Two spin-½ fermions on a ring with a barrier

Two spin-½ fermions (ħ = m = 1) move in the continuum on a ring of circumference 10, with −5 ≤ x ≤ 5, in the potential v(x) = 0.5χ[−0.25, 0.25], where χ is 1 on its interval and 0 elsewhere. They have the softened dipolar repulsion w(r) = 0.5/(r² + 0.5625)^(3/2) along the chord r = (10/π)|sin(πΔx/10)|. E is the lowest singlet without flux. What does a flux Φ of half a quantum do?

Bounds, including those on w and one-particle levels, are rounded outwards (lower ones down, upper ones up). Tabulated gaps come from the printed numbers.

The lowest one-particle levels are:
Φ | orbital | free wavenumber | energy to first order in v | certified at least
0 | 1 | 0 | 0 + 0.0250 | 0.0178
0 | 2, 3 | ±(1/5)π | 0.1974 + 0.0250 ± 0.0246 | 0.1977, 0.2443
0 | 4, 5 | ±(2/5)π | 0.7896 + 0.0250 ± 0.0234 | 0.7911, 0.8385
½ | 1, 2 | ±(1/10)π | 0.0493 + 0.0250 ± 0.0249 | 0.0494, 0.0899
Dropping w gives E ≥ 2 × 0.0178 = 0.0356, and w ≥ w(10/π) ≥ 0.014 raises that to 0.0496.

A preliminary trial state gives E ≤ 0.15. Bazley's inequality w ≥ P[P(w + c)⁻¹P]⁻¹P − c holds for any projection P and shift c > 0. If P keeps the orbital products with energy under the cutoff 0.15 + c, all others stay at or above 0.15, and a finite matrix gives the bound. For the orbitals (1,1) alone, ⟨w⟩ ≈ 0.195 would become 1/5.915 − 0.1 ≈ 0.069 at c = 0.1. The cutoff 0.25 keeps (1,1) and (1,2), where 1/(w + 0.1) ≈ [[5.915, 0], [0, 4.125]]. From unrounded entries and orbital energies, H becomes [[0.1047, 0], [0, 0.3580]], which gives 0.104. The best trial state's main configurations in the first eight orbitals have these uncertified weights.
orbitals | energy | in that matrix's lowest state | in the best trial state
(1,1) | 2 × 0.0178 = 0.0356 | 1.0000 | 0.8798
(2,2) | 2 × 0.1977 = 0.3954 | left out | 0.0682
(3,3) | 2 × 0.2443 = 0.4886 | left out | 0.0339
(1,3) | 0.0178 + 0.2443 = 0.2621 | left out | 0.0160
(4,4) | 2 × 0.7911 = 1.5822 | left out | 0.0009
(5,5) | 2 × 0.8385 = 1.6770 | left out | 0.0008
all others | – | under 0.0005 | 0.0004

Rayleigh–Ritz gives upper bounds, and gaps are relative to w's effect, 0.109.
c | cutoff | states | lower | upper | gap | time
0.1 | 0.25 | 2 | 0.10 | 0.24 | 128% | 20 ms
0.7 | 0.85 | 7 | 0.1394 | 0.1481 | 8.0% | 20 ms
3 | 3.15 | 25 | 0.14382 | 0.14483 | 0.93% | 20 ms
10 | 10.15 | 86 | 0.144118 | 0.144146 | 0.026% | 30 ms
30 | 30.15 | 249 | 0.1441274 | 0.1441311 | 0.0034% | 70 ms
At the fixed cutoff 10.15, c = 0.5 gives 0.143880, c = 5 gives 0.144097, c = 10 gives 0.144118 and c = 11 gives only the omitted states' 10.15 − 11 = −0.85. Altogether 0.1441274 ≤ E ≤ 0.1441311. Even without w, the enclosures of the orbital energies would leave a gap of 2.4×10⁻⁶.

The same method encloses the other states.
state | bound without w | main orbitals and weight | lower | upper | minus E
lowest triplet at Φ = 0 | 0.2155 | (1,2), over 99% | 0.247544 | 0.247559 | [0.1034129, 0.1034316]
lowest singlet at Φ = ½ | 0.0988 | (1,1), 61% | 0.2217486 | 0.2217505 | [0.0776175, 0.0776231]
lowest triplet at Φ = ½ | 0.1393 | (1,2), over 99% | 0.172288 | 0.172306 | [0.0281569, 0.0281786]
The flux raises the ground state by between 0.0281569 and 0.0281786. The ground state is a singlet at Φ = 0 and a triplet at Φ = ½.

Other repulsions give:
w | ground state at Φ = 0 | at Φ = ½ | shift
0.05/(r² + 0.5625)^(3/2) | singlet [0.05377, 0.05378] | singlet [0.12264, 0.12265] | [0.06886, 0.06888]
0.125/(r² + 0.5625)^(3/2) | singlet [0.07651, 0.07652] | triplet [0.14800, 0.14802] | [0.07148, 0.07151]
0.25/(r² + 0.5625)^(3/2) | singlet [0.10552, 0.10553] | triplet [0.15634, 0.15636] | [0.05081, 0.05084]
0.75/(r² + 0.5625)^(3/2) | singlet [0.17027, 0.17028] | triplet [0.18741, 0.18742] | [0.01713, 0.01715]